Finite-size gap criteria for a 5-state chain with a matrix-product ground state

On an infinite chain with the states |0⟩, |1⟩, |2⟩, |3⟩, |4⟩, Ω has amplitudes ⋯A(s₁)A(s₂)⋯, where
A(0) = [[0,0,1], [−1,0,0], [0,2,0]]
A(1) = [[1,0,0], [0,1,0], [0,0,−1]]
A(2) = [[0,2,0], [0,0,0], [−1,0,0]]
A(3) = [[0,0,0], [0,0,0], [1,0,0]]
A(4) = [[0,0,1], [1,0,0], [0,0,0]]
In H = Σhᵢ, each h projects 2 adjacent sites on the kernel of their density matrix in Ω. Bound the bulk gap Δ.

All bounds are rounded outwards (lower ones down, upper ones up). The percentage width comes from the printed bounds.

The entries of A(s₁)A(s₂) give the 2-site states that occur in Ω:
(1,1): −|02⟩ + |03⟩ + |11⟩ − 2|20⟩ + 2|24⟩ − |42⟩ + |43⟩
(1,2): 2|00⟩ + 2|12⟩ + 2|21⟩ + 2|40⟩
(1,3): −|01⟩ + |10⟩ + |14⟩ − |41⟩
(2,1): −|01⟩ − |10⟩ + |14⟩ + |41⟩
(2,2): −2|02⟩ + |11⟩ + 2|42⟩
(2,3): −|00⟩ − |04⟩ + |40⟩ + |44⟩
(3,1): −2|00⟩ + 2|04⟩ + |12⟩ − |13⟩ − |21⟩ + |31⟩
(3,2): 2|01⟩ − 2|10⟩ − 2|22⟩ + 2|32⟩
(3,3): |11⟩ − |20⟩ − |24⟩ + |30⟩ + |34⟩
They span 9 of 25 dimensions. Products of length 2 span all 3×3 matrices and 3 sites have exactly 9 zero-energy states. So on any longer stretch those differ only by their end indices, and Ω is the infinite chain's only one. The range of h is the orthogonal complement, spanned by these orthogonal vectors (squared norms in brackets):
φ₁ = |23⟩ (1)
φ₂ = |33⟩ (1)
φ₃ = |13⟩ + |31⟩ (2); φ₄ = |04⟩ − |12⟩ + |21⟩ + |44⟩ (4); φ₅ = |00⟩ − |12⟩ − |13⟩ − |21⟩ + |31⟩ + |40⟩ (6); φ₆ = |00⟩ + |12⟩ − |21⟩ − |40⟩ + 2|44⟩ (8); φ₇ = |00⟩ + 6|04⟩ − |12⟩ + 8|13⟩ − 7|21⟩ − 8|31⟩ + 7|40⟩ (264)
φ₈ = |22⟩ + |32⟩ (2); φ₉ = |01⟩ + |10⟩ + |14⟩ + |41⟩ (4); φ₁₀ = |01⟩ − |10⟩ + |14⟩ + |22⟩ − |32⟩ − |41⟩ (6)
φ₁₁ = |03⟩ − |43⟩ (2); φ₁₂ = |30⟩ − |34⟩ (2); φ₁₃ = |02⟩ + |03⟩ + |42⟩ + |43⟩ (4); φ₁₄ = |20⟩ + |24⟩ + |30⟩ + |34⟩ (4); φ₁₅ = |02⟩ − |03⟩ − |20⟩ + |24⟩ + |42⟩ − |43⟩ (6); φ₁₆ = 4|02⟩ − |03⟩ + 12|11⟩ + 5|20⟩ + |24⟩ − 3|30⟩ − 3|34⟩ − 2|42⟩ − |43⟩ (210)

H² is H plus anticommutators, and only those of overlapping terms can be negative. Projectors obey {h₁,h₂} ≥ −c(h₁ + h₂), where c² is the largest eigenvalue x < 1 of h₁h₂. Its distinct blocks with such an x above 0:
On the 39 states connected to |000⟩ h₁ and h₂ have ranks 24 and 24; x = 0.757
On the 42 states connected to |001⟩ h₁ and h₂ have ranks 27 and 27; x = 0.786
On the 42 states connected to |002⟩ h₁ and h₂ have ranks 27 and 27; x = 0.690
So c ≤ 0.887: H² ≥ (1 − 2c)H has coefficient −0.774 and fails.

Finite-size criteria. Let εₘ be the least nonzero level of m consecutive terms. Here ε₃ ≥ 0.1097, so for weights wⱼ the translates of (Σwⱼhⱼ)² sum to at least ε₃(Σwⱼ)²H/3, by Cauchy–Schwarz. That sum counts the products of terms n apart with weight qₙ = Σwⱼwⱼ₊ₙ. Compared with q₁H², it lacks only products of commuting terms, which are ≥ 0, and h² = h bounds its excess.
Knabe's flat weights: w = (1, 1, 1), q = (3, 2, 1), so 2H² + H ≥ (3²/3)·0.1097H, which is empty unless ε₃ > 1/3.
Gosset and Mozgunov's j(m + 1 − j): w = (3, 4, 3), q = (34, 24, 9), so 24H² + 10H ≥ (10²/3)·0.1097H, which is empty unless ε₃ > 3/10.

The transfer map E(X) = ΣA(s)XA(s)ᵀ is [[1,4,2], [2,1,0], [2,4,1]] on X₁₁,X₂₂,X₃₃ and [[1,0,0], [−2,−1,0], [−2,2,−1]] on X₁₂,X₂₃,X₃₁ (likewise transposed). From (x + 1)⁶(x − 1)²(x − 5) = 0 its top eigenvalue is λ = 5, with left eigenvector L = diag(2, 3, 1) and right R = diag(2, 1, 2). The next in modulus is 1, so the correlation length is 0.621.

Upper bound. Superpose, with phases zˣ = e^(ikx), the states in which site x has B in place of A, where B(0) = e₁₃, B(1) = e₁₁, B(2) = 2e₁₂, B(3) = 0, B(4) = e₁₃ in matrix units eᵢⱼ. A term of H feels only the copies with B under it, and each φ with N ≠ 0 contributes:
φ | N = ⟨φ|BA + zAB⟩ | tr(N†LNR)/‖φ‖²
φ₃ | ze₃₁ | 1
φ₄ | −2ze₁₂ − ze₃₁ | 5/2
φ₅ | −2ze₁₂ + 2ze₃₁ | 8/3
φ₆ | 2ze₁₂ + ze₃₁ | 5/4
φ₇ | −2ze₁₂ − ze₃₁ | 5/132
φ₉ | 2ze₁₃ | 4
φ₁₀ | −2ze₂₁ − 4ze₃₂ | 20/3
φ₁₆ | 12ze₁₁ − 12ze₂₂ − 12ze₃₃ | 216/35
The sum 24.29, over λ²tr(LR) = 225, is the energy per site: 0.1080 at k = π. Less their component 4/9 along Ω, copies 0,1,2,3 sites apart overlap by 20/81, −44/405, 68/2025, −92/10125, and the Fourier sum of all overlaps is the squared norm per site, 5/9. So Δ ≤ 0.195. The single mode Σₓe^(ikx)(Oₓ − ⟨O⟩)Ω with O = |0⟩⟨4| and k = π gives 562/931. Optimizing B on 1, 2, 3 sites (36, 180, 900 parameters, 6 s) gives Δ ≤ 0.185, 0.154, 0.151 at k = π.

The lower bounds from each length follow, but no length makes a finite-size criterion positive. A semidefinite program also finds a γ for which H² − γH splits into positive m-term pieces and positive distant products, so Δ ≥ γ.
m | largest matrix | εₘ ≥ | unknowns in the program | γ | seconds
2 | 42 | 0.1136 | 44 | fails (≈ −0.53) | 0.07
3 | 209 | 0.1097 | 2228 | 0.0818 | 5

So 0.0818 ≤ Δ ≤ 0.151, a width of 46% of the upper bound.